Classical Heisenberg spins on the hcp lattice, with J₁, J₁′, J₄ and J₄′

The infinite hcp lattice consists of the integer points (x, y, z) with x − y ≡ 0 mod 3 for even z and x − y ≡ 1 mod 3 for odd z, with metric R² = x² + xy + y² + 2z². Each site has a classical unit vector S in three dimensions, and H = Σ J Sᵢ·Sⱼ, counting each pair once, with couplings labelled by symmetry class.

class | R² | example | pairs per site
1 | 3 | (0,0,0) to (1,1,0), Δz = 0 | 3
1′ | 3 | (0,0,0) to (1,0,1), Δz = ±1 | 3
4 | 9 | (0,0,0) to (2,1,1), Δz = ±1 | 6
4′ | 9 | (0,0,0) to (3,0,0), Δz = 0 | 3

Bound the ground-state energy per site, E₀, for (J₁, J₁′, J₄, J₄′) = (10, 10, 5, 2), (−12, 1, 1, 2), (5, 4, 1, −2) and (3, 1, 1, 1).

Decimal bounds are rounded outwards (lower ones down, upper ones up). Gaps come from the printed bounds.

The Luttinger–Tisza method relaxes |S| = 1 on every site to ⟨|S|²⟩ = 1 on average. The energy is then a quadratic form in Fourier modes, so E₀ ≥ min λ(k), where λ is the lowest eigenvalue of Λ = ½ Σ J e^(ik·r), summed over the separations r from one sublattice to another. Here k·r = ux + vy + wz, and the sublattices are those of (0,0,0) and (1,0,1). The nonzero upper entries are
Λ₁₁ = Λ₂₂ = J₁(cos(2u−v) + cos(u+v) + cos(u−2v)) + J₄′(cos 3u + cos(3u−3v) + cos 3v)
Λ₁₂ = (1/2)J₁′(e^(i(u+w)) + e^(i(u−w)) + e^(i(−v+w)) + e^(i(−v−w)) + e^(i(−u+v+w)) + e^(i(−u+v−w))) + (1/2)J₄(e^(i(3u−v+w)) + e^(i(3u−v−w)) + e^(i(2u+v+w)) + e^(i(2u+v−w)) + e^(i(u−3v+w)) + e^(i(u−3v−w)) + e^(i(−u−2v+w)) + e^(i(−u−2v−w)) + e^(i(−2u+3v+w)) + e^(i(−2u+3v−w)) + e^(i(−3u+2v+w)) + e^(i(−3u+2v−w)))

Symmetric points of the zone, with some exact eigenvalues, are:
k₁ = (0°, 0°, 0°): 3J₁ − 3J₁′ − 6J₄ + 3J₄′, 3J₁ + 3J₁′ + 6J₄ + 3J₄′
k₂ = (0°, 0°, 90°): 3J₁ + 3J₄′ (×2)
k₃ = (120°, 0°, 0°): (6J₄′ − 3J₁)/2 (×2)
k₄ = (60°, −60°, 0°): −J₁ − J₁′ − 2J₄ − J₄′, J₁′ + 2J₄ − J₁ − J₄′
k₅ = (120°, 0°, 90°): (6J₄′ − 3J₁)/2 (×2)
k₆ = (120°, 60°, 90°): −J₁ − J₄′ (×2)

For (10, 10, 5, 2), in terms of each class's mean C = ⟨Sᵢ·Sⱼ⟩, the energy per site is E = 30C₁ + 30C₁′ + 30C₄ + 6C₄′ ≥ −96. A squared sum of the spins a, b, c, … of a cluster is never negative, and averaging it over the cluster's symmetry images constrains these means. Brackets give the classes of its pairs. Elaborate squares can do better than simple ones, but are listed only where they match the best bound from λ.
On the centred triangle a (0,0,0), b (3,0,0), c (1,1,0), d (0,3,0) [ac, bc, cd in class 1; ab, ad, bd in 4′], ⟨|a + b + c + d|²⟩ = 4 + 6C₁ + 6C₄′, so L₁ = 2 + 3C₁ + 3C₄′ ≥ 0.
On the tetrahedron a (0,0,0), b (1,1,0), c (0,3,0), d (1,0,1) [ab, bc in 1; ad, bd in 1′; cd in 4; ac in 4′], ⟨|a + b + c + d|²⟩ = 4 + 4C₁ + 4C₁′ + 2C₄ + 2C₄′, so L₂ = 2 + 2C₁ + 2C₁′ + C₄ + C₄′ ≥ 0.
On the tetrahedron a (0,0,0), b (0,3,0), c (1,0,1), d (−1,1,1) [cd in 1; ac, ad in 1′; bc, bd in 4; ab in 4′], ⟨|a + b + c + d|²⟩ = 4 + 2C₁ + 4C₁′ + 4C₄ + 2C₄′, so L₃ = 2 + C₁ + 2C₁′ + 2C₄ + C₄′ ≥ 0.
On the rectangle a (0,0,0), b (2,2,0), c (−1,1,1), d (1,3,1) [ac, bd in 1′; ab, cd in a further class 6, with R² = 12; ad, bc in a further class 7, with R² = 15], ⟨|b + d − a − c|²⟩ = 4 + 4C₁′ − 4C₆ − 4C₇, so 1 + C₁′ − C₆ − C₇ ≥ 0. On a (2,−1,0), b (0,0,0), c (3,0,0), d (1,1,0), e (0,2,1) [ab, ac, ad, bd, cd in 1; de in 1′; be in a further class 2, with R² = 6; ae, ce in 4; bc in 4′], ⟨|a − b + c + d + 2e|²⟩ = 8 + 2C₁ + 4C₁′ + 8C₄ − 2C₄′ − 4C₂, so 4 + C₁ + 2C₁′ + 4C₄ − C₄′ − 2C₂ ≥ 0. On a (0,0,0), b (1,1,0), c (−1,2,0), d (0,−1,1), e (1,0,1), f (2,1,1) [ab, ac, bc, de, ef in 1; ad, ae, be, bf in 1′; ce in 2; af, bd, cd, cf in 4; df in 6], ⟨|2a + 2b + c + d + e + f|²⟩ = 12 + 20C₁ + 16C₁′ + 12C₄ + 2C₂ + 2C₆, so 6 + 10C₁ + 8C₁′ + 6C₄ + C₂ + C₆ ≥ 0. On the octahedron a (1,1,0), b (2,2,0), c (0,3,0), d (1,0,1), e (−1,1,1), f (0,2,1) [ab, ac, bc, de, df, ef in 1; ad, af, cf in 1′; ae, bf in 2; bd, cd, ce in 4; be in 7], ⟨|a + b + 2c + 2d + e + f|²⟩ = 12 + 20C₁ + 10C₁′ + 16C₄ + 4C₂ + 2C₇, so 6 + 10C₁ + 5C₁′ + 8C₄ + 2C₂ + C₇ ≥ 0. Adding these four with weights 2, 3, 2 and 2 cancels C₂, C₆ and C₇ and leaves L₄ = 38 + 43C₁ + 34C₁′ + 40C₄ − 3C₄′ ≥ 0. So E + 32 = (1/13)L₁ + (36/13)L₂ + (57/13)L₃ + (6/13)L₄ ≥ 0.
In floating point, λ = −24, 36, −9, −32, −9, −12 at the symmetric points. The least found is −32, at k₄.
Collinear spins at azimuth k·r + φ on the site at r (one φ for each sublattice), with k = (120°, 60°, 0°), φ = (0°, −120°), all at polar angle 90° (as whenever none is given), have C = (−1/3, −1/3, −1/3, −1/3) and E = −32. So E₀ = −32. Relative to the size of the upper bound, the gaps were 200% (bonds) and 0 (squares). The lower bound used only ⟨|S|²⟩ = 1, so it holds for every mode. The uniform mode has eigenvalue 96, so at magnetization M, E ≥ −32 + 128M², and a field h ≥ 256, which adds −hM, saturates the spins.

For (−12, 1, 1, 2), E = −36C₁ + 3C₁′ + 6C₄ + 6C₄′ ≥ −51.
On (0,0,0), (3,0,0), (1,1,0) [ac, bc in 1; ab in 4′], ⟨|2c − a − b|²⟩ = 6 − 8C₁ + 2C₄′, so L₅ = 3 − 4C₁ + C₄′ ≥ 0. So E + 39 = 6L₅ + 12(1 − C₁) + 3(1 + C₁′) + 6(1 + C₄) ≥ 0.
Here λ = −39, −30, 24, 7, 24, 10 at the symmetric points. The least found is −39, at k₁.
Collinear spins with k = (0°, 0°, 0°), φ = (0°, 180°) have C = (1, −1, −1, 1) and E = −39. So E₀ = −39. The gaps were 31% (bonds) and 0 (squares).

For (5, 4, 1, −2), E = 15C₁ + 12C₁′ + 6C₄ − 6C₄′ ≥ −39.
On the tetrahedron a (0,0,0), b (1,1,0), c (−1,2,0), d (0,−1,1) [ab, ac, bc in 1; ad in 1′; bd, cd in 4], ⟨|a + b + c + d|²⟩ = 4 + 6C₁ + 2C₁′ + 4C₄, so L₆ = 2 + 3C₁ + C₁′ + 2C₄ ≥ 0.
On the regular tetrahedron a (2,−1,0), b (0,0,0), c (1,1,0), d (1,0,1) [ab, ac, bc in 1; ad, bd, cd in 1′], ⟨|a + b + c + d|²⟩ = 4 + 6C₁ + 6C₁′, so L₇ = 2 + 3C₁ + 3C₁′ ≥ 0. So E + 515/31 = (3/31)L₄ + (33/31)L₆ + (79/31)L₇ + (177/31)(1 − C₄′) ≥ 0.
Here λ = −9, 9, −27/2, −9, −27/2, −3 at the symmetric points. The least found is −13.8348, at k = (120°, 7.6°, 0°). A grid of N steps along each reciprocal period misses at most B(2π/N)²/8, where B sums bounds on Λ's second derivatives in those phases. With B = 145/2, the grids N = 8, 64, 8192 (refined only where needed, in interval arithmetic) have the least λ = −13.5563, −13.8173, −13.83475, and so prove E₀ ≥ −19.2, −13.905, −13.8348, in 1 s.
Coplanar spins with k = (120°, 7.6°, 0°), φ = (0°, −120°) have C = (−0.49191, −0.07343, 0.01876, 0.94791) and E ≤ −13.8347. So −13.8348 ≤ E₀ ≤ −13.8347. The gaps were 182% (bonds), 20% (squares) and 0.00072% (Luttinger–Tisza, all from the grid and rounding).

For (3, 1, 1, 1), E = 9C₁ + 3C₁′ + 6C₄ + 3C₄′ ≥ −21.
On the regular hexagon a (2,−1,0), b (0,0,0), c (3,0,0), d (−1,2,0), e (2,2,0), f (0,3,0) [ab, ac, bd, ce, df, ef in 1; ad, ae, bc, bf, cf, de in 4′; af, be, cd in 6], ⟨|a − b − c + d + e − f|²⟩ = 6 − 12C₁ + 12C₄′ − 6C₆, so 1 − 2C₁ + 2C₄′ − C₆ ≥ 0. On a (2,−1,0), b (−2,1,0), c (0,3,0), d (1,0,1), e (−1,1,1), f (0,2,1) [de, df, ef in 1; ad, be, cf in 1′; ae, af, bd, bf, cd, ce in 4; ab, ac, bc in 6], ⟨|a + b + c + 3d + 3e + 3f|²⟩ = 30 + 54C₁ + 18C₁′ + 36C₄ + 6C₆, so 5 + 9C₁ + 3C₁′ + 6C₄ + C₆ ≥ 0. Adding these two cancels C₆ and leaves L₈ = 6 + 7C₁ + 3C₁′ + 6C₄ + 2C₄′ ≥ 0. So E + 7 = (1/2)L₁ + (3/4)L₆ + (3/4)L₈ ≥ 0.
Here λ = 3, 12, −3/2, −7, −3/2, −4 at the symmetric points. The least found is −7, at k₄.
Collinear spins with k = (−60°, 60°, 0°), φ = (0°, −120°) have C = (−1/3, −1/3, −1/3, −1/3) and E = −7. So E₀ = −7. The gaps were 200% (bonds) and 0 (squares).